Cutting a C₁₄H₁₂ non-Kekulé diradical with two hexagons into fragments: lower bounds in the Hubbard model

The molecule is C₁₄H₁₂, with the SMILES [CH2]C(=C)c1c([CH2])ccc2ccccc12. Its 14 carbons, numbered in that order, have one π orbital each, and the 15 bonds are 1–2–3, 4–5–6, 7–8–…–14, 2–4, 4–14, 5–7 and 9–14. The Hamiltonian is H = −t Σ hᵢⱼ + U Σ nᵢ↑nᵢ↓, where hᵢⱼ = Σσ (c†ᵢσ cⱼσ + h.c.) hops along a bond. Here t = 1 and U = 6, so energies are in units of t.

We bound E₀, the lowest energy of this finite lattice model with 14 π electrons, using interacting pieces of at most six atoms.

Bounds are rounded outwards (lower ones down, upper ones up, after a tiny safety margin that can shift even round values). Gaps and percentages come from the printed numbers.

From above, the best determinant found, with Sᶻ = 1, gives −4.814 and a matrix-product state of bond dimension 200 gives E₀ ≤ −6.056, with a hopping energy of −11.2. For a lower bound, put xᵢ = nᵢ − 1 and qᵢ = xᵢ²/2. Since Σxᵢ = 0, the on-site terms equal 6Σqᵢ. If H is cut into pieces, E₀ is at least the sum of their lowest eigenvalues, each taken over all electron numbers N and spins S (Anderson's bound).

Start with the bonds. Each term is shared equally among those of the 15 pieces that contain it. Like pieces share a row.

piece | how many | N, S | energy ≥
−h₁₂ + 6q₁ + 2q₂ | 3 | 2, 0 | −0.8285
−h₂₄ + 2(q₂ + q₄) | 4 | 2, 0 | −1.2361
−h₅₇ + 2q₅ + 3q₇ | 4 | 2, 0 | −1.1085
−h₇₈ + 3(q₇ + q₈) | 4 | 2, 0 | −1.0001

So E₀ ≥ −3×0.8285 − 4×1.2361 − 4×1.1085 − 4×1.0001 = −15.8643. The pieces' ground states disagree: ⟨q₂⟩ is 0.073 in {1, 2} but 0.138 in {2, 4} (the symmetry-averaged trial state has 0.076). Moving a little of a term to the piece where it contributes the higher energy raises the sum.

The next table tunes the shares, then adds a free-electron piece that spans the whole graph (its minimum is −Σ|one-electron levels|), and then lets overlapping pieces trade terms Sᵢ·Sⱼ, xᵢxⱼ and longer hops that cancel in the sum. A piece that lies inside a larger one is dropped. A linking piece is a bond that those rings miss, with its neighbours if that makes at most six.

pieces | how many | atoms in each | equal | tuned | free piece | trades | gap/hopping energy | seconds
bonds | 15 | 2 | −15.87 | −15.62 | −13.19 | −13.19 | 64% | 2.5
stars (an atom and its neighbours) | 11 | 3–4 | −8.91 | −7.38 | −7.38 | −7.33 | 11% | 3.2
connected triples | 21 | 3 | −10.12 | −8.92 | −8.92 | −8.82 | 25% | 7.4
hexagons with linking pieces | 4 | 4–6 | −7.69 | −7.14 | −7.14 | −7.08 | 9.1% | 15
connected sets of four | 33 | 4 | −10.04 | −7.17 | −7.17 | −6.99 | 8.3% | 38
bonds with all their neighbours | 12 | 4–6 | −8.71 | −6.86 | −6.86 | −6.71 | 5.8% | 44

For the bonds with all their neighbours, the three steps remove 70%, 0% and 6% of the equal shares' gap. The connected sets of four end above the hexagons with linking pieces, although the latter have up to six atoms.

Here is a whole certificate on the bonds with all their neighbours, with the shares from the column “tuned” rounded. One piece is left with no terms. A piece's slack is its mean in the trial state less its bound.

piece | copies | N, S | energy ≥ | slack
−(h₁₂ + h₂₃) − 0.9h₂₄ − 0.3(h₄₅ + h₄,₁₄) + 6(q₁ + q₂ + q₃) + 3.85q₄ | 1 | tie, 5 to 7 electrons | −1.467 | 0.101
−0.05(h₂₄ + h₄,₁₄) − 0.2(h₄₅ + h₅₆) − 0.1h₅₇ + q₄ + 1.1q₅ + 1.15q₆ + 0.05q₇ | 1 | tie, 5 to 7 electrons | −0.257 | 0.032
−0.05(h₂₄ + h₄₅) − 0.15h₄,₁₄ − 0.1(h₉,₁₄ + h₁₃,₁₄) + 0.75q₄ + 0.05q₉ + 0.1q₁₃ + 1.15q₁₄ | 1 | tie, 5 to 7 electrons | −0.196 | 0.044
−0.45h₄₅ − 0.8h₅₆ − 0.9h₅₇ − 0.5h₇₈ − 0.1q₄ + 4.9q₅ + 4.85q₆ + 5.2q₇ + 0.5q₈ | 1 | 5, 1/2 | −1.202 | 0.091
−0.05(h₄,₁₄ + h₈₉ + h₉,₁₀ + h₁₃,₁₄) − 0.1h₉,₁₄ + 0.05(q₄ + q₁₀ + q₁₃) + 0.5q₉ + 0.7q₁₄ | 1 | 6, 0 | −0.133 | 0.027
−0.45h₄,₁₄ − 0.4h₉,₁₄ − 0.35h₁₂,₁₃ − 0.75h₁₃,₁₄ + 0.45q₄ + 0.05q₉ + 0.4q₁₂ + 3.7q₁₃ + 4.25q₁₄ | 1 | 5, 1/2 | −0.971 | 0.165
−0.5h₇₈ − 0.8h₈₉ − 0.4h₉,₁₀ − 0.3h₉,₁₄ + 0.75q₇ + 5.3q₈ + 4.05q₉ + 0.6q₁₀ − 0.05q₁₄ | 1 | 5, 1/2 | −0.911 | 0.141
−0.15h₈₉ − 0.3h₉,₁₀ − 0.1h₉,₁₄ − 0.2h₁₀,₁₁ + 0.2(q₈ + q₁₁) + 1.5q₉ + 1.95q₁₀ | 1 | 5, 1/2 | −0.357 | 0.060
−0.25h₉,₁₀ − 0.65h₁₀,₁₁ − 0.35h₁₁,₁₂ − 0.15q₉ + 3.5q₁₀ + 3.7q₁₁ + 0.6q₁₂ | 1 | 3, 1/2 or 5, 1/2 | −0.615 | 0.082
−0.15h₁₀,₁₁ − 0.4h₁₁,₁₂ − 0.3h₁₂,₁₃ − 0.1q₁₀ + 1.8q₁₁ + 2.65q₁₂ + 0.5q₁₃ | 1 | 4, 0 | −0.440 | 0.051
−0.25h₁₁,₁₂ − 0.35h₁₂,₁₃ − 0.1h₁₃,₁₄ + 0.3q₁₁ + 2.35q₁₂ + 1.65q₁₃ − 0.05q₁₄ | 1 | 4, 0 | −0.343 | 0.042

So E₀ ≥ −1.467 − 0.257 − 0.196 − 1.202 − 0.133 − 0.971 − 0.911 − 0.357 − 0.615 − 0.440 − 0.343 = −6.892. The slacks add up to 0.836, which is this certificate's gap, and 20% of that lies in the piece on {4, 9, 12, 13, 14}. The best entry in the table of all the cuts gives −6.71 ≤ E₀ ≤ −6.056.